The spinless Salpeter equation for a particle of mass 1 in a cored logarithmic potential

In the continuum in three dimensions (ħ = c = 1), H = √(p² + 1) + V(r), with V = 50 ln(1 + r²). Bound the lowest level E for ℓ = 0, 1 and 2. Gaps are relative to the kinetic energy, without the rest mass.

Bounds are rounded outwards (lower ones down, upper ones up). Gaps and other percentages come from the printed numbers.

Two local substitutes for the root give lower bounds. One is Herbst's inequality, which in the sector ℓ is |p| ≥ C/r with C = 2Γ(ℓ/2 + 1)²/Γ(ℓ/2 + ½)². It's applied after √(p² + 1) ≥ s|p| + √(1 − s²) for any s in [0, 1]. The other uses that the square root is operator monotone: for any φ(r), 1 + p² ≥ M = 1 + φ′ + (2ℓ + 2)φ/r − φ², so H ≥ V + √M if M ≥ 0. From above, the root lies below each tangent (1 + p² + μ²)/(2μ), which gives a Schrödinger operator, and Ritz's method can take it exactly in momentum space. All bounds are proved in interval arithmetic. Brackets show the gap to the best bound on the other side.

For ℓ = 0, where the kinetic energy is about 4.70 (uncertified):
- With C = 2/π and s = 0.97, V + 0.97C/r ≥ 5.02, with its minimum at r ≈ 0.19, and the mass adds about 0.243, so E ≥ 5.26 (71%).
- φ = 1.5r/(0.04 + r²) gives M = 1 + 4.5/(0.04 + r²) − 5.25r²/(0.04 + r²)² and E ≥ 6.71 (40%), tightest at r ≈ 0.24.
- φ = r/(0.04 + r²) + r/(0.25 + r²) gives M = 1 + 3/(0.04 + r²) + 3/(0.25 + r²) − 3r²/(0.04 + r²)² − 2r²/((0.04 + r²)(0.25 + r²)) − 3r²/(0.25 + r²)² and E ≥ 6.95 (35%), tightest at r ≈ 0.22.
- The best φ solves a Klein–Gordon problem: a validated node count shows 1 + p² ≥ max(7.77 − V, 0)², so E ≥ 7.77 (17%).
- The nonrelativistic tangent μ = 1 adds 1 to the level of p²/2 + V, at most 14.142, so E ≤ 15.15 (157%).
- The tangent μ = 6 adds about 3.083 to the level of p²/12 + V, at most 5.974, so E ≤ 9.06 (27%).
- The radial function e^(−6.8r) has ⟨V⟩ ≈ 3.021 and ⟨p²⟩ = 46.24, so Jensen's inequality would put its kinetic term below 6.874. Its momentum density, ∝ p²/(p² + 46.24)⁴, gives about 5.891, so E ≤ 8.92 (24%).
- Polynomials of 4, 6 and 8 terms times e^(−10r) give E ≤ 8.5922, 8.5820 and 8.5816 (1.3 s).
So 7.77 ≤ E ≤ 8.5816, a gap of 17%. The last Ritz step gained under 0.1% of that.

For ℓ = 1, where the kinetic energy is about 7.03 (uncertified):
- With C = π/2 and s = 0.99, V + 0.99C/r ≥ 9.248, with its minimum at r ≈ 0.25, and the mass adds about 0.141, so E ≥ 9.38 (40%).
- φ = 8e^(−r) gives M = 1 + 32e^(−r)/r − 8e^(−r) − 64e^(−2r) and E ≥ 10.45 (25%), tightest at r ≈ 0.27.
- φ = 8.9e^(−r) − 374r e^(−20r) gives M = 1 + 35.6e^(−r)/r − 8.9e^(−r) − 79.21e^(−2r) − 1870e^(−20r) + 7480r e^(−20r) + 6657.2r e^(−21r) − 139876r²e^(−40r) and E ≥ 10.89 (19%), tightest at r ≈ 0.052 and 0.30.
- The best φ gives E ≥ 11.81 (5.7%).
- The nonrelativistic tangent μ = 1 adds 1 to the level of p²/2 + V, at most 23.027, so E ≤ 24.03 (174%).
- The tangent μ = 8.3 adds about 4.210 to the level of p²/16.6 + V, at most 8.424, so E ≤ 12.64 (12%).
- The radial function r e^(−9r) has ⟨V⟩ ≈ 4.288 and ⟨p²⟩ = 81, so Jensen's inequality would put its kinetic term below 9.056. Its momentum density, ∝ p⁴/(p² + 81)⁶, gives about 8.223, so E ≤ 12.52 (10%).
- Polynomials of 4, 6 and 8 terms times r e^(−15r) give E ≤ 12.2111, 12.2089 and 12.2088 (2.0 s).
So 11.81 ≤ E ≤ 12.2088, a gap of 5.7%. The last Ritz step gained under 0.1% of that.

For ℓ = 2, where the kinetic energy is about 9.03 (uncertified):
- With C = 8/π and s = 1, V + C/r ≥ 12.796, with its minimum at r ≈ 0.30, so E ≥ 12.79 (28%).
- φ = 12e^(−r) gives M = 1 + 72e^(−r)/r − 12e^(−r) − 144e^(−2r) and E ≥ 13.80 (17%), tightest at r ≈ 0.32.
- φ = 14e^(−r) − 196r e^(−10r) gives M = 1 + 84e^(−r)/r − 14e^(−r) − 196e^(−2r) − 1372e^(−10r) + 1960r e^(−10r) + 5488r e^(−11r) − 38416r²e^(−20r) and E ≥ 14.47 (9.7%), tightest at r ≈ 0.28.
- The best φ gives E ≥ 15.13 (2.4%).
- The nonrelativistic tangent μ = 1 adds 1 to the level of p²/2 + V, at most 31.503, so E ≤ 32.51 (192%).
- The tangent μ = 10.3 adds about 5.199 to the level of p²/20.6 + V, at most 10.538, so E ≤ 15.74 (6.8%).
- The radial function r² e^(−11r) has ⟨V⟩ ≈ 5.325 and ⟨p²⟩ = 121, so Jensen's inequality would put its kinetic term below 11.046. Its momentum density, ∝ p⁶/(p² + 121)⁸, gives about 10.300, so E ≤ 15.63 (5.5%).
- Polynomials of 4, 6 and 8 terms times r² e^(−20r) give E ≤ 15.3493, 15.3489 and 15.3483 (1.4 s).
So 15.13 ≤ E ≤ 15.3483, a gap of 2.4%. The last Ritz step gained 0.27% of that.

The step from ℓ = 0 to ℓ = 1 is therefore between 3.2 and 4.5.